A spin-1 Coulomb problem with Rashba coupling, in a Zeeman field

In effective atomic units, H = ½p² + 0.25(S_xp_y − S_yp_x) − 0.25S_z − 1/r, with spin-1 matrices S. Enclose E, the lowest level with J_z = L_z + S_z = 1, in the 2D continuum.

Bounds, including intermediate ones, are rounded outwards (lower ones down, upper ones up), and each ε up to which W ≥ 0 is proved is rounded down. Gaps and percentages come from the printed numbers.

Without the attraction, H₀ has the lowest band ½p² − √((0.25p_y)² + (0.25p_x)² + 0.25²). At its minimum the spin lies along the field, and the energy is E₀ = −0.25.

Absorbing the coupling into a matrix gauge field costs at most (0.0625 + 0.0625)/2, so the diamagnetic inequality gives E ≥ −2 − 0.0625 − 0.25 = −2.3125. Giving 0.445p² to the attraction puts its lowest level in this sector, n = 1/2, at −2/0.89. Then the band of H₀ − 0.445p² starts at −0.25²/0.22 − 0.11·0.25²/0.125 ≥ −0.340. Together, E ≥ −2.588. From above, the trial function e^(−λr) with n, m, spin = 1/2, 0, +1 has ⟨H⟩ = 0.5λ² − 2λ − 0.25, and λ = 2 gives E ≤ −2.25.

To prove E ≥ ε, show that H − ε has no negative eigenvalue. For a share t of the kinetic energy, write H − ε = [t(p² + λ²)/2 − 1/r] + W. The bracket is diagonal in the Sturmians, which are Coulomb functions with the common exponent λ and ⟨1/r⟩ = 1. Its entries are tλn − 1, with n = radial nodes + |m| + ½, so only the first few are negative. If W ≥ 0, then W ≥ WP(PWP)⁻¹PW for any projector P (Aronszajn), and with P on a few Sturmians that leaves a finite matrix. For one function φ, with w = ⟨s, Wφ⟩ on each Sturmian s, the determinant changes sign, so that one negative eigenvalue is lifted, if ⟨φ, Wφ⟩ + Σw²/(tλn − 1) < 0. Sturmians left out of a table have w = 0.

Take t = 0.83, λ = 2.2 and ε = −2.283. Then the band of H₀ − 0.415p² starts at −0.25²/0.34 − 0.17·0.25²/0.125 ≥ −0.26883. That is at least ε + tλ²/2 = −0.2744, so W ≥ 0. For the single Sturmian φ with n, m, spin = 1/2, 0, +1,
  Wφ = [0.187/r − 0.137 + 0.25(S_xp_y − S_yp_x) − 0.25S_z]φ.
The table has each operator's element between s and φ at λ = 1. By scaling, w is their sum with the weights −0.137/2.2 ≈ −0.0622727, 0.25 and −0.25/2.2 ≈ −0.113636, plus 0.187 for s = φ.
s (n, m, spin) | overlap | S_xp_y − S_yp_x | S_z | w | tλn − 1 | w²/(tλn − 1)
1/2, 0, +1 | 1/2 | 0 | 1/2 | 0.099046 | −0.087 | −0.11276
3/2, 0, +1 | −1/2 | 0 | −1/2 | 0.087954 | 1.739 | 0.0044485
3/2, 1, 0 | 0 | 1/2 | 0 | 0.12500 | 1.739 | 0.0089850
The last column and ⟨φ, Wφ⟩ = 0.099046 add up to −2.8e-4 < 0. That lifts the bracket's only negative entry, so E ≥ −2.283.

A mixture φ = Σ c·s does better, at t = 0.92, λ = 2 and ε = −2.28. Then the band of H₀ − 0.46p² starts at −0.25²/0.16 − 0.08·0.25²/0.125 ≥ −0.43063. That covers ε + tλ²/2 = −0.44. With ⟨X⟩ for ⟨s, Xφ⟩ at λ = 2,
  w = ⟨s, Wφ⟩ = 0.16·n·c + 0.28⟨1⟩ + 0.25⟨S_xp_y − S_yp_x⟩ − 0.25⟨S_z⟩.
s (n, m, spin) | c | ⟨1⟩ | ⟨S_xp_y − S_yp_x⟩ | ⟨S_z⟩ | w | tλn − 1 | w²/(tλn − 1)
1/2, 0, +1 | 15 | 3.7500 | −0.50000 | 3.7500 | 1.1875 | −0.08 | −17.627
3/2, 0, +1 | 0 | −3.7500 | 0 | −3.7500 | −0.11250 | 1.76 | 0.00719
3/2, 1, 0 | −1 | −0.75000 | 7.5000 | 0 | 1.4250 | 1.76 | 1.1538
5/2, 0, +1 | 0 | 0 | 0.50000 | 0 | 0.12500 | 3.6 | 0.00434
5/2, 1, 0 | 0 | 0.43301 | 0 | 0 | 0.12124 | 3.6 | 0.00408
5/2, 2, −1 | 0 | 0 | −1.2247 | 0 | −0.30618 | 3.6 | 0.0260
Here Σ cw = 16.39 and the last column sums to −16.43. Their total is negative, so E ≥ −2.28.

Now P takes all Sturmians with n ≤ N. The upper bound is Rayleigh–Ritz's in the same shells, with its own λ, and both are checked in interval arithmetic.
N | functions | λ | t | lower | upper | gap/binding | seconds, given λ
1/2 | 1 | 2.1 | 0.885 | −2.2813 | −2.250 | 0.015 | 0.01
3/2 | 3 | 2.1 | 0.884 | −2.278791 | −2.27846 | 1.6e-4 | 0.01
5/2 | 6 | 2.1 | 0.88 | −2.27876148 | −2.27876073 | 3.7e-7 | 0.009
The binding energy obeys 2.02876073 ≤ E₀ − E ≤ 2.02876148, and relative gaps use its lower end. The earlier lower bounds fall short of the best upper one by 1.7% (diamagnetic inequality), 15% (shared kinetic energy), 0.21% (one-function projection) and 0.061% (mixture).

Perturbation theory from −2 adds −0.25 at first order, and −0.03125 (|m| = 1) at second order. Its total, −2.28125, is below the best lower bound by 0.12% of the binding energy.

At N = 3/2 and λ = 2.1, a small t leaves more Sturmians with tλn < 1, and a large t makes W ≥ 0 fail sooner:
t | 1/(tλ) | W ≥ 0 is proved up to ε = | lower
0.09 | 5.29 | −0.449 | none found
0.2 | 2.38 | −0.691 | −2.310
0.5 | 0.952 | −1.353 | −2.27929
0.884 | 0.539 | −2.277 | −2.278791
0.94 | 0.507 | −2.624 | −2.624

The best Ritz function's moments (uncertified), with the first trial's in brackets, are ⟨1/r⟩ ≈ 4.00 (4.00), ⟨r⟩ ≈ 0.499 (0.500), ⟨S_xp_y − S_yp_x⟩ ≈ −0.231 (0) and ⟨S_z⟩ ≈ 0.990 (1.00). The weights of abs(m) = 0 and 1 are 0.9904 and 0.0095, with the rest at higher abs(m).

Other levels, bounded the same way:
sector | level | lower | upper | level − E ≥ | ≤
J_z = 0 | 1 | −2.0624 | −2.0623 | 0.2163 | 0.2165
J_z = 2 | 1 | −0.5007 | −0.5006 | 1.7780 | 1.7782
J_z = −1 | 1 | −1.7848 | −1.7847 | 0.4939 | 0.4941

Varying a factor on the coupling, which leaves E₀ the same:
factor | binding at least | at most
0.3 | 2.0025 | 2.0026
0.7 | 2.0140 | 2.0141
1 | 2.0287 | 2.0288
1.4 | 2.0566 | 2.0567